# A lower bound from sets of anticommuting Pauli strings: one N–F σ bond and two lone pairs of fluoramine with the three bonds at N in one plane

Fluoramine (FH₂N, SMILES NF), with the three bonds at N in one plane. Its heavy atoms lie in the xy plane. Bond lengths in Å: N–F 1.40. We keep 6 electrons in 4 localized RHF/cc-pVDZ orbitals, and freeze the other 12. Filled in the mean field: 1 = σ(N–F), 2 = pz(F), 3 = p(F). Empty: 4 = σ*(N–F). Only the repulsion integrals that round to at least 30 millihartree in size are kept, and the mean field of the others is included in h.

H = Σ h_pq E_pq + ½ Σ (pq|rs) (E_pq E_rs − δ_qr E_ps), where E_pq = a†_p↑ a_q↑ + a†_p↓ a_q↓. It is defined by these rounded integrals, in units of 10 millihartree, with h_pq = h_qp and (pq|rs) = (qp|rs) = (rs|pq). Any others are zero.
h11 = −446, h22 = −447, h33 = −449, h44 = −318, h14 = 90
(11|11) = 82, (11|22) = 69, (11|33) = 69, (11|44) = 72, (22|22) = 90, (22|33) = 82, (22|44) = 60, (33|33) = 92, (33|44) = 60, (44|44) = 72
(12|12) = 5, (13|13) = 5, (14|14) = 21, (23|23) = 5, (24|24) = 3, (34|34) = 3
(11|14) = −10, (22|14) = −21, (33|14) = −22
(12|24) = −3, (13|34) = −3

Proved bounds are rounded outwards, and the gaps between them come from the printed numbers. Means, estimates and other approximate numbers below are rounded one at a time, so a list of them can miss its exact total in the last digit, and one that shows as zero may just be small. The bounds and gains that are used to compare choices come from unrounded coefficients, so a proof with rounded ones can differ from them. Choices that are combined are tuned again together, so their gains do not simply add.

The aim is to bound the lowest energy E with three up and three down electrons from below, mainly by using which terms of H anticommute.

## Pauli strings

Give each spin orbital a qubit, and write a string as its 4 up qubits, a dot and its 4 down qubits. The Jordan–Wigner mapping turns an occupation into (1 − Z)/2, and a hop a†_p a_q + a†_q a_p into (XZ…ZX + YZ…ZY)/2, running from p to q. With fixed numbers of up and down electrons, exchanging X and Y in a half that has an even number of each, as all of ours do, leaves a string's mean unchanged, and so does exchanging the two halves, in a ground state that is even or odd under reversing all spins. So we may add up the coefficients of such equivalent strings, and later use whichever of them is convenient. Then E is the mean, in that ground state, of
−1185 + 210.5 ZIII·IIII + 197.5 IZII·IIII + 198.5 IIZI·IIII + 103.5 IIIZ·IIII + 32 ZZII·IIII + 32 ZIZI·IIII + 25.5 ZIIZ·IIII + 20.5 ZIII·ZIII + 34.5 ZIII·IZII + 34.5 ZIII·IIZI + 36 ZIII·IIIZ + 38.5 IZZI·IIII + 28.5 IZIZ·IIII + 22.5 IZII·IZII + 41 IZII·IIZI + 30 IZII·IIIZ + 28.5 IIZZ·IIII + 23 IIZI·IIZI + 30 IIZI·IIIZ + 18 IIIZ·IIIZ + 19 XZIX·IIII + 18 XIZX·IIII + 90 XZZX·IIII + 10 XZZX·ZIII + 21 XZZX·IZII + 22 XZZX·IIZI + 5 XXII·XXII − 6 XXII·IXZX + 5 XZXI·XZXI − 6 XZXI·IIXX + 21 XZZX·XZZX + 5 IXXI·IXXI + 3 IXZX·IXZX + 3 IIXX·IIXX

Each string P has P² = 1, so 1 ± P = (1 ± P)²/2 is a square. Bounding every string by itself gives E ≥ −1185 − 1419 = −2604.

## A trial state

H is small enough to diagonalize numerically, so we use the ground state and its energy to choose a short trial state, allowing up to nine configurations and 36 determinants in all. For an upper bound, mix these configurations, where |2220⟩ means a†_1↑ a†_1↓ a†_2↑ a†_2↓ a†_3↑ a†_3↓ acting on the vacuum, and so on:
φ1 = |2220⟩
φ2 = |0222⟩
The determinant |2220⟩ has the energy −2·446 − 2·447 − 2·449 + 82 + 90 + 92 + 4·69 + 4·69 + 4·82 − 2·5 − 2·5 − 2·5 = −1570. By the Slater–Condon rules, the lower triangle of ⟨φi|H + 1570|φj⟩ is
φ1: 0
φ2: 21, 182
Take ψ = 10 φ1 − φ2. Then ⟨ψ|H + 1570|ψ⟩ = −238 and ⟨ψ|ψ⟩ = 101, so E ≤ −1570 − 238/101 ≤ −1572.35.

## Using the numbers of electrons

A term c P wastes |c| + c ⟨P⟩, which we work out, like the later slacks and sums of squares, from unrounded means. In ψ, the strings with only Z waste about 801.8, and the others waste 229.8. But the numbers of electrons are fixed, so
M↑ = 2 + ZIII·IIII + IZII·IIII + IIZI·IIII + IIIZ·IIII
is zero. So we can add ½ (M B + B M) for any B, which is the product M B without the pairs of strings that anticommute. Each string in B adds its coefficient to all its products with a single Z, so it can reduce several of them at once. We can also subtract a product (1 ± P)(1 ± P′) of commuting strings, which is a square, and wastes little if one factor nearly vanishes in ψ. We let B have a constant, each single Z and each hop with a nonzero (pq|rr), and allow every product in which P and P′ are single Z, or are ZZ that share a Z. We expect good multiples to cancel the strings whose signs are wrong for ψ, and to leave large ones with the right sign, as the next step will need those. To find the multiples, we don't use ψ, but look ahead, and tune them for a high bound together with sets of anticommuting strings of any size, with a small penalty on the products. We keep those multiples throughout, though others may suit single strings or pairs better. With multiples that were tuned numerically, together with anticommuting sets, adding
M↑ (−73.5 − 11.5 ZIII·IIII − 20.5 IZII·IIII − 20.5 IIZI·IIII − 8 IIIZ·IIII − 20.5 IIII·ZIII − 20.5 IIII·IZII − 20.5 IIII·IIZI − 9.5 IIII·IIIZ − 20.75 XZZX·IIII − 21 IIII·XZZX)
and subtracting
2(1 + IZII·IIII)(1 + IIII·IZII) + 2.5(1 + IIZI·IIII)(1 + IIII·IIZI) + 2.5(1 − IIIZ·IIII)(1 − IIII·IIIZ) + 6(1 + ZIIZ·IIII)(1 + ZIII·IIIZ)
leaves the constant −1405.5 and these strings.

| string | coefficient | mean in ψ |
| --- | --- | --- |
| ZIII·IIII | 73 | −0.98 |
| IZII·IIII | 38 | −1.00 |
| IIZI·IIII | 38 | −1.00 |
| ZIII·IZII | −6.5 | 0.98 |
| ZIII·IIZI | −6.5 | 0.98 |
| IZZI·IIII | −2.5 | 1.00 |
| XZIX·IIII | −1.75 | 0.00 |
| XIZX·IIII | −2.75 | 0.00 |
| XZZX·IIII | 6.5 | 0.00 |
| XZZX·ZIII | −11 | 0.00 |
| XZZX·IIZI | 1 | 0.00 |
| XZZX·IIIZ | −21 | 0.00 |
| XXII·XXII | 5 | 0.00 |
| XXII·IXZX | −6 | 0.00 |
| XZXI·XZXI | 5 | 0.00 |
| XZXI·IIXX | −6 | 0.00 |
| XZZX·XZZX | 21 | −0.20 |
| IXXI·IXXI | 5 | 0.00 |
| IXZX·IXZX | 3 | 0.00 |
| IIXX·IIXX | 3 | 0.00 |

The products waste about 0.1. Now the strings with only Z waste about 1.7 and the others 93.8, and bounding each by itself gives E ≥ −1405.5 − 262.5 = −1668.

## Pairs of anticommuting strings

Two strings anticommute when the number of places at which they have different letters, neither of them I, is odd. If all the strings in A = Σ c P anticommute with each other, their cross terms cancel and A² = Σ c². So for any r ≥ √(Σ c²), r + A ≥ (r + A)²/2r ≥ 0, and the whole set costs r in place of Σ |c|. We take r to be that root, rounded up. A small term x that joins a large term z then adds only about x²/2z. So we expect a string whose mean is small to do best with a partner that is large and already has the right sign. A large string can be divided among several sets, and it is best divided in proportion to the sizes of its partners.

Searching numerically through the 125 inequivalent pairs for the best bound, and then dropping any that add little, gives these.

| set | r | slack in ψ |
| --- | --- | --- |
| 2.4 ZIII·IIII − 1.75 XZIX·IIII | 2.98 | 0.63 |
| 3.7 ZIII·IIII − 2.75 XIZX·IIII | 4.62 | 0.99 |
| 8.7 ZIII·IIII + 6.5 XZZX·IIII | 10.87 | 2.34 |
| 14.8 ZIII·IIII − 11 XZZX·ZIII | 18.45 | 3.94 |
| 28.2 ZIII·IIII − 21 XZZX·IIIZ | 35.17 | 7.53 |
| 13.6 IZII·IIII + 5 XXII·XXII | 14.49 | 0.89 |
| 16.3 IZII·IIII − 6 XXII·IYZY | 17.37 | 1.07 |
| 10 IIZI·IIII + 5 XZXI·XZXI | 11.19 | 1.19 |
| 12 IIZI·IIII − 6 XZXI·IIYY | 13.42 | 1.42 |
| 15.2 ZIII·IIII + 11.4 XZZX·XZZX | 19 | 1.84 |
| −6.5 ZIII·IZII + 4.8 XZZX·XZZX | 8.09 | 0.77 |
| −6.5 ZIII·IIZI + 4.8 XZZX·XZZX | 8.09 | 0.77 |
| 10 IIZI·IIII + 5 IXXI·IYYI | 11.19 | 1.19 |
| 8.1 IZII·IIII + 3 IYZY·IXZX | 8.64 | 0.54 |
| 6 IIZI·IIII + 3 IIYY·IIXX | 6.71 | 0.71 |

That leaves, outside any set,
−2.5 IZZI·IIII + XZZX·IIZI
whose sizes add up to 3.5, with a slack of about 1.00 in ψ.
Hence E ≥ −1405.5 − 2.98 − 4.62 − 10.87 − 18.45 − 35.17 − 14.49 − 17.37 − 11.19 − 13.42 − 19 − 8.09 − 8.09 − 11.19 − 8.64 − 6.71 − 3.5 = −1599.28.

## Larger sets

The same square shows that the means of anticommuting strings obey the uncertainty relation Σ ⟨P⟩² ≤ 1. The bound above, with its best shares, would be reached if each string had the mean −c/r of its set, or ±1 outside any set. A larger set can help only if those means break the relation. Repeat the numerical search, with sets of any size. Its result includes eight larger sets. The table has the three with the largest r, and for comparison four random sets, cut to their three largest strings. The last column is what each would add alone to the pairs' bound (computed, not proved).

| source | strings | means that reach the bound | their sum of squares | the same sum in ψ | gain |
| --- | --- | --- | --- | --- | --- |
| the search | ZIII·IIII, XZZX·IIIZ, XZXI·XZXI, YZYI·IIYY, XZZX·YZZY | −0.80, 0.60, −0.45, 0.45, −0.60 | 1.76 | 1.00 | 8.7 |
| the search | IZII·IIII, XXII·XXII, XXII·IYZY, IYZY·YYII, IYZY·IXZX | −0.94, −0.35, 0.35, 0.35, −0.35 | 1.36 | 1.00 | 1.8 |
| the search | IIZI·IIII, XZXI·IIXX, IXXI·IXXI, IIYY·IIXX | −0.89, 0.45, −0.45, −0.45 | 1.40 | 1.00 | 2.2 |
| random | ZIII·IZII, XZZX·IIIZ, XZZX·XZZX | 0.80, 0.60, −0.60 | 1.36 | 1.00 | 1.5 |
| random | XZZX·IIII, ZIII·XZZX, IXZX·XXII | −0.60, 0.60, 0.35 | 0.83 | 0.00 | 0.0 |
| random | ZIII·XZZX, YYII·IYZY, IYZY·XXII | 0.60, 0.35, 0.35 | 0.60 | 0.00 | 0.0 |
| random | XXII·IXZX, XZXI·IIYY, IYZY·IYZY | 0.35, 0.45, −0.35 | 0.44 | 0.00 | 0.0 |

In full, that search gives these sets.

| set | r | slack in ψ |
| --- | --- | --- |
| 11.8 ZIII·IIII + 6.5 XZZX·IIII + 1.3 XXII·XXII − 0.8 XXII·IYZY + 0.7 XZXI·YZYI − 0.6 XZXI·IIXX | 13.59 | 2.02 |
| 23.3 ZIII·IIII − 11 XZZX·ZIII + 1.5 YZYI·XZXI − 1.2 XZXI·IIYY + 7.2 XZZX·XZZX | 26.83 | 2.57 |
| 37.9 ZIII·IIII − 17.9 XZZX·IIIZ + 2.4 XZXI·XZXI − 2.1 YZYI·IIYY + 11.8 XZZX·YZZY | 43.67 | 4.18 |
| −6.5 ZIII·IZII − 3.1 XZZX·IIIZ + 0.4 XZXI·XZXI + 2 XZZX·YZZY − 0.5 IXZX·XXII | 7.51 | 0.74 |
| 38 IZII·IIII + 3.7 XXII·XXII − 2.4 XXII·IYZY − 2.3 IYZY·YYII + 3 IYZY·IXZX | 38.45 | 0.45 |
| −4 ZIII·IIZI − 2.75 XIZX·IIII + 0.5 IXXI·IXXI − 0.2 IIXX·XZXI + 0.3 IIXX·IIYY | 4.9 | 0.98 |
| 38 IIZI·IIII − 1.8 XZXI·IIXX + 4.2 IXXI·IXXI + 2.5 IIYY·IIXX | 38.36 | 0.36 |
| −2.5 ZIII·IIZI − 1.75 XZIX·IIII + 0.3 IXXI·IXXI − 0.1 IIYY·YZYI + 0.2 IIYY·IIXX | 3.08 | 0.63 |

That leaves, outside any set,
−2.5 IZZI·IIII + XZZX·IIZI
whose sizes add up to 3.5, with a slack of about 1.00 in ψ.
Hence E ≥ −1405.5 − 13.59 − 26.83 − 43.67 − 7.51 − 38.45 − 4.9 − 38.36 − 3.08 − 3.5 = −1585.39.

## Result

So −1585.39 ≤ E ≤ −1572.35 is proved for this Hamiltonian. The window is 13.04 wide (about 130 millihartree). Diagonalizing in floating point gives E ≈ −1572.50, which isn't part of the proof.

# The same method for one N–F σ bond and two lone pairs of fluoramine with the three bonds at N each 40° out of plane

Fluoramine (FH₂N, SMILES NF), with the three bonds at N each 40° out of plane. Its heavy atoms lie in the xy plane. Bond lengths in Å: N–F 1.40. We keep 6 electrons in 4 localized RHF/cc-pVDZ orbitals, and freeze the other 12. Filled in the mean field: 1 = σ(N–F), 2 = pz(F), 3 = p(F). Empty: 4 = σ*(N–F). Only the repulsion integrals that round to at least 30 millihartree in size are kept, and the mean field of the others is included in h.

H = Σ h_pq E_pq + ½ Σ (pq|rs) (E_pq E_rs − δ_qr E_ps), where E_pq = a†_p↑ a_q↑ + a†_p↓ a_q↓. It is defined by these rounded integrals, in units of 10 millihartree, with h_pq = h_qp and (pq|rs) = (qp|rs) = (rs|pq). Any others are zero.
h11 = −452, h22 = −451, h33 = −451, h44 = −310, h14 = 94
(11|11) = 83, (11|22) = 71, (11|33) = 71, (11|44) = 70, (22|22) = 91, (22|33) = 82, (22|44) = 57, (33|33) = 91, (33|44) = 57, (44|44) = 70
(12|12) = 5, (13|13) = 5, (14|14) = 21, (23|23) = 5
(11|14) = −12, (22|14) = −22, (33|14) = −22
(12|24) = −3, (13|34) = −3

The aim is to bound the lowest energy E with three up and three down electrons from below, mainly by using which terms of H anticommute.

## Pauli strings

Give each spin orbital a qubit, and write a string as its 4 up qubits, a dot and its 4 down qubits. With fixed numbers of up and down electrons, exchanging X and Y in a half that has an even number of each, as all of ours do, leaves a string's mean unchanged, and so does exchanging the two halves, in a ground state that is even or odd under reversing all spins. So we may add up the coefficients of such equivalent strings, and later use whichever of them is convenient. Then E is the mean, in that ground state, of
−1190.25 + 214 ZIII·IIII + 200.5 IZII·IIII + 200.5 IIZI·IIII + 101.5 IIIZ·IIII + 33 ZZII·IIII + 33 ZIZI·IIII + 24.5 ZIIZ·IIII + 20.75 ZIII·ZIII + 35.5 ZIII·IZII + 35.5 ZIII·IIZI + 35 ZIII·IIIZ + 38.5 IZZI·IIII + 28.5 IZIZ·IIII + 22.75 IZII·IZII + 41 IZII·IIZI + 28.5 IZII·IIIZ + 28.5 IIZZ·IIII + 22.75 IIZI·IIZI + 28.5 IIZI·IIIZ + 17.5 IIIZ·IIIZ + 19 XZIX·IIII + 19 XIZX·IIII + 94 XZZX·IIII + 12 XZZX·ZIII + 22 XZZX·IZII + 22 XZZX·IIZI + 5 XXII·XXII − 6 XXII·IXZX + 5 XZXI·XZXI − 6 XZXI·IIXX + 21 XZZX·XZZX + 5 IXXI·IXXI

Bounding every string by itself gives E ≥ −1190.25 − 1426.25 = −2616.5.

## A trial state

H is small enough to diagonalize numerically, so we use the ground state and its energy to choose a short trial state, allowing up to nine configurations and 36 determinants in all. For an upper bound, mix these configurations, where |2220⟩ means a†_1↑ a†_1↓ a†_2↑ a†_2↓ a†_3↑ a†_3↓ acting on the vacuum, and so on:
φ1 = |2220⟩
φ2 = |0222⟩
The determinant |2220⟩ has the energy −2·452 − 2·451 − 2·451 + 83 + 91 + 91 + 4·71 + 4·71 + 4·82 − 2·5 − 2·5 − 2·5 = −1577. By the Slater–Condon rules, the lower triangle of ⟨φi|H + 1577|φj⟩ is
φ1: 0
φ2: 21, 179
Take ψ = 10 φ1 − φ2. Then ⟨ψ|H + 1577|ψ⟩ = −241 and ⟨ψ|ψ⟩ = 101, so E ≤ −1577 − 241/101 ≤ −1579.38.

## Using the numbers of electrons

A term c P wastes |c| + c ⟨P⟩, which we work out, like the later slacks and sums of squares, from unrounded means. In ψ, the strings with only Z waste about 805.3, and the others waste 231.8. But the numbers of electrons are fixed, so
M↑ = 2 + ZIII·IIII + IZII·IIII + IIZI·IIII + IIIZ·IIII
is zero. So we can add ½ (M B + B M) for any B, which is the product M B without the pairs of strings that anticommute. With multiples that were tuned numerically, together with anticommuting sets, adding
M↑ (−79.25 − 11.25 ZIII·IIII − 21.75 IZII·IIII − 21.75 IIZI·IIII − 6.75 IIIZ·IIII − 20.75 IIII·ZIII − 20.75 IIII·IZII − 20.75 IIII·IIZI − 7.75 IIII·IIIZ − 19 XZZX·IIII − 22 IIII·XZZX)
and subtracting
2(1 + IZII·IIII)(1 + IIII·IZII) + 2(1 + IIZI·IIII)(1 + IIII·IIZI) + 3.25(1 − IIIZ·IIII)(1 − IIII·IIIZ) + 6.5(1 + ZIIZ·IIII)(1 + ZIII·IIIZ)
leaves the constant −1424 and these strings.

| string | coefficient | mean in ψ |
| --- | --- | --- |
| ZIII·IIII | 70.75 | −0.98 |
| IZII·IIII | 32.25 | −1.00 |
| IIZI·IIII | 32.25 | −1.00 |
| IIIZ·IIII | −0.25 | 0.98 |
| ZIII·IZII | −6 | 0.98 |
| ZIII·IIZI | −6 | 0.98 |
| IZZI·IIII | −5 | 1.00 |
| IZII·IIZI | −0.5 | 1.00 |
| XZZX·IIII | 12 | 0.00 |
| XZZX·ZIII | −10 | 0.00 |
| XZZX·IIIZ | −22 | 0.00 |
| XXII·XXII | 5 | 0.00 |
| XXII·IXZX | −6 | 0.00 |
| XZXI·XZXI | 5 | 0.00 |
| XZXI·IIXX | −6 | 0.00 |
| XZZX·XZZX | 21 | −0.20 |
| IXXI·IXXI | 5 | 0.00 |

The products waste about 0.1. Now the strings with only Z waste about 1.6 and the others 87.8, and bounding each by itself gives E ≥ −1424 − 245 = −1669.

## Pairs of anticommuting strings

Searching numerically through the 76 inequivalent pairs for the best bound, and then dropping any that add little, gives these.

| set | r | slack in ψ |
| --- | --- | --- |
| 15.3 ZIII·IIII + 12 XZZX·IIII | 19.45 | 4.45 |
| 12.7 ZIII·IIII − 10 XZZX·ZIII | 16.17 | 3.72 |
| 22.05 ZIII·IIII − 17.3 XZZX·IIIZ | 28.03 | 6.42 |
| −6 ZIII·IIZI − 4.7 XZZX·IIIZ | 7.63 | 1.75 |
| 14.7 IZII·IIII + 5 XXII·XXII | 15.53 | 0.83 |
| 17.55 IZII·IIII − 6 XXII·IYZY | 18.55 | 1.00 |
| 10.1 IIZI·IIII + 5 XZXI·XZXI | 11.27 | 1.17 |
| 12.05 IIZI·IIII − 6 XZXI·IIYY | 13.47 | 1.42 |
| 20.7 ZIII·IIII + 16.3 XZZX·XZZX | 26.35 | 2.83 |
| −6 ZIII·IZII + 4.7 XZZX·XZZX | 7.63 | 0.82 |
| 10.1 IIZI·IIII + 5 IXXI·IYYI | 11.27 | 1.17 |

That leaves, outside any set,
−0.25 IIIZ·IIII − 5 IZZI·IIII − 0.5 IZII·IIZI
whose sizes add up to 5.75, with a slack of about 0.00 in ψ.
Hence E ≥ −1424 − 19.45 − 16.17 − 28.03 − 7.63 − 15.53 − 18.55 − 11.27 − 13.47 − 26.35 − 7.63 − 11.27 − 5.75 = −1605.1.

## Larger sets

Repeat the numerical search, with sets of any size. Its result includes five larger sets. The table has the three with the largest r, and for comparison four random sets, cut to their three largest strings. The last column is what each would add alone to the pairs' bound (computed, not proved).

| source | strings | means that reach the bound | their sum of squares | the same sum in ψ | gain |
| --- | --- | --- | --- | --- | --- |
| the search | ZIII·IIII, XZZX·IIIZ, XZXI·XZXI, YZYI·IIYY, XZZX·YZZY | −0.79, 0.62, −0.44, 0.44, −0.62 | 1.78 | 1.00 | 9.0 |
| the search | IZII·IIII, XXII·XXII, XXII·IYZY, IXXI·IYYI | −0.95, −0.32, 0.32, −0.44 | 1.30 | 1.00 | 2.4 |
| the search | ZIII·IIII, XZZX·IIII, XXII·XXII, XXII·IYZY, XZXI·YZYI, XZXI·IIXX | −0.79, −0.62, −0.32, 0.32, −0.44, 0.44 | 1.60 | 0.96 | 3.1 |
| random | ZIII·IZII, XZZX·ZIII, XZZX·XZZX | 0.79, 0.62, −0.62 | 1.38 | 1.00 | 1.6 |
| random | XZZX·IIII, XZXI·IIYY, IIXX·XZXI | −0.62, 0.44, 0.44 | 0.78 | 0.00 | 0.0 |
| random | XZZX·IIIZ, IXZX·XXII, IIXX·YZYI | 0.62, 0.32, 0.44 | 0.68 | 0.00 | 0.0 |
| random | XXII·XXII, XXII·IYZY, IYZY·YYII | −0.32, 0.32, 0.32 | 0.31 | 0.00 | 0.0 |

In full, that search gives these sets.

| set | r | slack in ψ |
| --- | --- | --- |
| 22.1 ZIII·IIII + 12 XZZX·IIII + 1.9 XXII·XXII − 2.6 XXII·IYZY + 1.4 XZXI·YZYI − 1.6 XZXI·IIXX | 25.45 | 3.79 |
| −6 ZIII·IZII − 5 XZZX·ZIII + 0.5 YZYI·XZXI − 0.5 XZXI·IIYY + 2.4 XZZX·XZZX | 8.21 | 1.85 |
| 48.65 ZIII·IIII − 22 XZZX·IIIZ + 3.1 XZXI·XZXI − 3.4 YZYI·IIYY + 16.2 XZZX·YZZY | 55.99 | 5.10 |
| 32.25 IZII·IIII + 2.5 XXII·XXII − 3.4 XXII·IYZY + 5 IXXI·IYYI | 32.91 | 0.66 |
| −6 ZIII·IIZI − 5 XZZX·ZIII + 0.6 YYII·XXII + 2.4 XZZX·XZZX − 0.5 IIYY·XZXI | 8.21 | 1.85 |

That leaves, outside any set,
32.25 IIZI·IIII − 0.25 IIIZ·IIII − 5 IZZI·IIII − 0.5 IZII·IIZI
whose sizes add up to 38, with a slack of about 0.00 in ψ.
Hence E ≥ −1424 − 25.45 − 8.21 − 55.99 − 32.91 − 8.21 − 38 = −1592.77.

## Result

So −1592.77 ≤ E ≤ −1579.38 is proved for this Hamiltonian. The window is 13.39 wide (about 134 millihartree). Diagonalizing in floating point gives E ≈ −1579.47, which isn't part of the proof.